The band edge of a layered potential

(a) A particle on the line has H = −d²/dx² + V (ħ²/2m = 1). V is periodic, and each period has layers of widths w = (1/2, 1, 1, 1) and heights h = (0, 16, 0, 2). Enclose the bottom E₀ of the spectrum.
(b) As in (a), with h = (0, 16, 0, 4).
(c) As in (a), with h = (0, 16, 0, 16).

Bounds are rounded outwards (lower ones down, upper ones up), the free gap is rounded down, and the rank-one test's sum is rounded up. Percentages come from the rounded numbers as printed.

(a) The bottom belongs to a periodic function, and H ≥ V + W′ − W² for any W. The mean of V is μ = (16 + 2)/(7/2) = 36/7, an upper bound. With W′ = μ − V, W passes the interfaces at 0, 18/7, −58/7, −22/7, 0 plus a constant, so centring it gives E₀ ≥ 36/7 − (38/7)² = −1192/49 > −24.33, no better than min V.

On one period −d²/dx² ≥ Δ(1 − |1⟩⟨1|), with Δ ≤ 4π²/(Σw)², the free gap, and |1⟩ the normalized constant. By Cauchy–Schwarz, H ≥ E if E < Δ and Σw/(h + Δ − E) ≤ Σw/Δ. Here 16π²/49 > 16/5 = Δ, and E = 5/4 passes the rank-one test: 10/39 + 20/359 + 20/39 + 20/79 ≤ 1.079 ≤ 35/32. So E₀ ≥ 5/4 = 1.25.

For an upper bound let g be periodic with mean zero and g″ = V − μ, so that ∫Vg = −∫g′². At depth t in each layer, the first-order correction is
  g = 19/28 − 19t/7 − 18t²/7: ∫g′² = 811/98, ∫g² = 641/3360
  g = −37/28 − 37t/7 + 38t²/7: ∫g′² = 1447/147, ∫g² = 18849/3920
  g = −33/28 + 39t/7 − 18t²/7: ∫g′² = 549/49, ∫g² = 5289/3920
  g = 51/28 + 3t/7 − 11t²/7: ∫g′² = 313/147, ∫g² = 9441/3920
In all ∫g′² = 1321/42, ∫g² = 29423/3360 and ∫(V − μ)g² = 17991/490. So 1 + (1/3)g gives E₀ ≤ 36/7 + (−6605/378 + 1999/490)/(7/2 + 29423/30240) < 2.15.

So 1.25 ≤ E₀ ≤ 2.15, a gap of 29% of the depth below V's mean (3.07). Numerically (uncertified) E₀ ≈ 2.075. On the same scale the lower bounds −24.33 and 1.25 miss it by 860% and 27%, and the upper bounds 5.15 and 2.15 by 100% and 2.4%.

(b) The mean of V is μ = (16 + 4)/(7/2) = 40/7, an upper bound. With W′ = μ − V, W passes the interfaces at 0, 20/7, −52/7, −12/7, 0 plus a constant, so centring it gives E₀ ≥ 40/7 − (36/7)² = −1016/49 > −20.74, no better than min V.

Here 16π²/49 > 16/5 = Δ, and E = 4/3 passes the rank-one test: 15/56 + 15/268 + 15/28 + 15/88 ≤ 1.03 ≤ 35/32. So E₀ ≥ 4/3 > 1.33.

At depth t in each layer, the first-order correction is
  g = 1/2 − 2t − 20t²/7: ∫g′² = 914/147, ∫g² = 179/1176
  g = −17/14 − 34t/7 + 36t²/7: ∫g′² = 436/49, ∫g² = 11387/2940
  g = −13/14 + 38t/7 − 20t²/7: ∫g′² = 28/3, ∫g² = 253/196
  g = 23/14 − 2t/7 − 6t²/7: ∫g′² = 76/49, ∫g² = 4667/2940
In all ∫g′² = 26, ∫g² = 1933/280 and ∫(V − μ)g² = 4244/147. So 1 + (1/3)g gives E₀ ≤ 40/7 + (−130/9 + 4244/1323)/(7/2 + 1933/2520) < 3.09.

So 1.33 ≤ E₀ ≤ 3.09, a gap of 60% of the depth below V's mean (2.92). Numerically (uncertified) E₀ ≈ 2.791. On the same scale the lower bounds −20.74 and 1.33 miss it by 806% and 50%, and the upper bounds 5.72 and 3.09 by 100% and 10%.

(c) The mean of V is μ = (16 + 16)/(7/2) = 64/7, an upper bound. With W′ = μ − V, W passes the interfaces at 0, 32/7, −16/7, 48/7, 0 plus a constant, so centring it gives E₀ ≥ 64/7 − (32/7)² = −576/49 > −11.76, no better than min V.

Here 16π²/49 > 16/5 = Δ, and E = 3/2 passes the rank-one test: 5/17 + 10/177 + 10/17 + 10/177 ≤ 0.996 ≤ 35/32. So E₀ ≥ 3/2 = 1.5.

At depth t in each layer, the first-order correction is
  g = −4/7 + 16t/7 − 32t²/7: ∫g′² = 128/147, ∫g² = 8/105
  g = −4/7 − 16t/7 + 24t²/7: ∫g′² = 256/49, ∫g² = 368/735
  g = 4/7 + 32t/7 − 32t²/7: ∫g′² = 1024/147, ∫g² = 464/245
  g = 4/7 − 32t/7 + 24t²/7: ∫g′² = 256/49, ∫g² = 368/735
In all ∫g′² = 128/7, ∫g² = 104/35 and ∫(V − μ)g² = −8192/735. So 1 + g gives E₀ ≤ 64/7 + (−128/7 − 8192/735)/(7/2 + 104/35) = 43712/9513 < 4.60.

So 1.50 ≤ E₀ ≤ 4.60, a gap of 63% of the depth below V's mean (4.91). Numerically (uncertified) E₀ ≈ 4.233. On the same scale the lower bounds −11.76 and 1.50 miss it by 326% and 56%, and the upper bounds 9.15 and 4.60 by 100% and 7.5%.